Second-order bounds on the dipole moment μ_z of IBr

IBr has a bond of 2.50 Å, with z pointing from I to Br. Ĥ is the Coulomb Hamiltonian of 10 electrons (50 more are frozen) in 8 orbitals: 12σ² 6π⁴ 7π⁴ of Hartree–Fock (RHF) in def2-TZVP (whose core potential replaces a further 28 electrons, not counted in the labels), and the span of their 3 most occupied MP2 natural virtuals. Its rounded integrals define a finite-basis problem, not the continuum one. Energies are in Eh, with totals counted from E(RHF) = −2869.082 Eh. The Fock levels are 12σ −0.498, 6π −0.472, 7π −0.380, 13σ 0.047 and 8π 0.413. Percentages are uncertified weights of vectors in excitations i → a of the RHF determinant (only the largest are listed).

ψ is the lowest of 326 ¹A₁ states (in C₂v), and A is the dipole moment μ_z, Σqz over all charges q, about the centre of nuclear charge (in D). Operators are projected on these states. Enclose ⟨A⟩ in ψ with a width quadratic in the error of the trial states φ: configuration interaction truncated by excitation rank. A sharp floor under the second level may be used. Bounds are rounded outwards. Widths are taken from the printed bounds; other table entries, intermediate steps and diagnostics use unrounded values.

As exceptions, shares of the width and ratios quoted in the text come from the printed numbers. The bound s on the sine of φ's angle to ψ is rounded up.

The one-electron matrix of A has the rounded eigenvalues −8.13 (×2), −6.88, −1.8 (×2), 4.47, 5.71 (×2), and the frozen electrons add 11.99. Filling the unrounded ones from either end with 5 pairs gives A₋ = −41.5 ≤ A ≤ A₊ = 36.6. The second ¹A₁ level (74% 7π² → 13σ²), rounded down, is β = 0.269. A verified Cholesky factorization of Ĥ − β plus a rank-one term proves that only ψ lies below it (this step needs the whole matrix, and is not timed below). Let E and a be the means in φ, r = (Ĥ − E)φ, σ = ‖r‖ and f = (A − a)φ. By Temple and Eckart, the sine of φ's angle to ψ is at most s = σ/√(σ² + (β − E)²).

For x ⊥ φ, subtracting [Ĥ, |x⟩⟨φ| − |φ⟩⟨x|] from A leaves ⟨A⟩ unchanged since ψ is an eigenstate (the hypervirial theorem). In φ, the mean becomes a′ = a − 2⟨r, x⟩ and the spread ρ = ‖f − Kx‖, where K is Ĥ − E projected off φ. Splitting ψ along and across φ then puts ⟨A⟩ between a′ ∓ 2sρ + s²(A∓ − a′ ∓ 2σ‖x‖), and solving Kx ≈ f removes the term linear in s.

CISDTQ has E = −0.0413 and σ = 0.008605, so s = 0.008605/√(0.008605² + 0.3103²) ≈ 0.0278. It has a = −0.7885, ‖f‖ = 8.634 and ⟨r, f⟩ = 0.000515. On f, K has mean 0.58647 and root mean square 0.59693, so the best multiple is x = (0.58647/0.59693²) f = 1.65 f, with ρ = 8.634×√(1 − (0.58647/0.59693)²) ≈ 1.61. With x minimizing ρ among m vectors f, Kf, …:
m | ms | ρ | ‖x‖ | a′ | 2sρ | lower | upper
0 | – | 8.63 | 0 | −0.7885 | 0.479 | −1.3 | −0.2
1 | 0.7 | 1.61 | 14.2 | −0.7902 | 0.0892 | −0.92 | −0.67
2 | 2 | 1.19 | 14.7 | −0.7889 | 0.0662 | −0.89 | −0.69
4 | 3 | 0.307 | 15.7 | −0.7902 | 0.0170 | −0.839 | −0.744
8 | 4 | 0.0144 | 15.8 | −0.7899 | 0.000801 | −0.823 | −0.760
16 | 6 | 1.84×10⁻⁵ | 15.8 | −0.7898 | 1.02×10⁻⁶ | −0.822 | −0.760

At m = 8 the bounds are −0.7899 − 0.000801 − 0.000768×(40.71 + 0.27) and −0.7899 + 0.000801 + 0.000768×(37.39 + 0.27). The two terms in ρ are then 2.5% of the width, against 87% at m = 0. The last x is 70% 12σ → 13σ and 23% 7π → 8π, and its largest contributions to a′ − a are −0.0012 (12σ² 6π 7π² → 13σ² 8π³), 0.00070 (12σ² 7π³ → 13σ² 8π³) and −0.00065 (12σ² 6π² 7π → 13σ² 8π³).

Diagonalization gives −0.7898, from which these errors are counted. Each row uses the first m within 15% of its best width, and the last column divides its width by 0.124, the distance from RHF's −0.914 to the uncertified true −0.790 (A₋ or A₊ marks a bound no better than that):
φ | dimension | σ | s | error of a | of the last a′ | width at m = 0 | m used | lower | upper | relative width
RHF | 1 | 0.215 | 0.625 | −0.12 | −0.0067 | 58 | 2 | −23 | 20 | 350
CISD | 43 | 0.0533 | 0.170 | 0.029 | −0.0028 | 8.4 | 4 | −2.2 | 0.6 | 23
CISDT | 127 | 0.0420 | 0.135 | −0.012 | −0.00091 | 6.2 | 4 | −1.7 | 0.1 | 15
CISDTQ | 249 | 0.00860 | 0.0278 | 0.0013 | −5.6×10⁻⁵ | 1.1 | 8 | −0.823 | −0.760 | 0.51
CISDTQ5 | 308 | 0.00237 | 0.00765 | −8.2×10⁻⁵ | −2.8×10⁻⁶ | 0.28 | 8 | −0.7924 | −0.7874 | 0.040

From CISD to CISDTQ5, s falls 22-fold, the plain width 30-fold and the corrected one 560-fold. The RHF value, −0.91385, is first excluded by CISDTQ, and CISDTQ5 proves that correlation in this space raises ⟨A⟩ by 0.1214 to 0.1265 D. ⟨A⟩ is negative, as CISDTQ is the first to prove, so that the Br end is the negative one. Of the uncertified shift, 0.124, changes of occupation (chiefly 12σ −0.049, 6π −0.011, 7π −0.021, 13σ +0.051 and 8π +0.029) supply 0.017. The other 0.107 is off-diagonal, A_pq times the density matrix, with its largest terms from 12σ–13σ (2×5.64×0.0101 ≈ 0.11), 7π–8π (4×3.44×(−0.00754) ≈ −0.10) and 6π–7π (4×5.41×0.00240 ≈ 0.052).

Changing I–Br from 2.50 Å, with new orbitals, CISDTQ5 gives:
I–Br | RHF | range | s | m | ρ | a′ | lower | upper
2.20 Å | −0.35 | [−37.3, 33.7] | 0.0056 | 8 | 0.0065 | −0.3170 | −0.3183 | −0.3158
2.90 Å | −1.54 | [−47.6, 40.1] | 0.015 | 8 | 0.025 | −1.137 | −1.148 | −1.127
3.40 Å | −2.2 | [−57, 44] | 0.043 | 8 | 0.087 | −0.96 | −1.08 | −0.87

So ⟨A⟩ is lower at 2.90 Å than at any other value shown.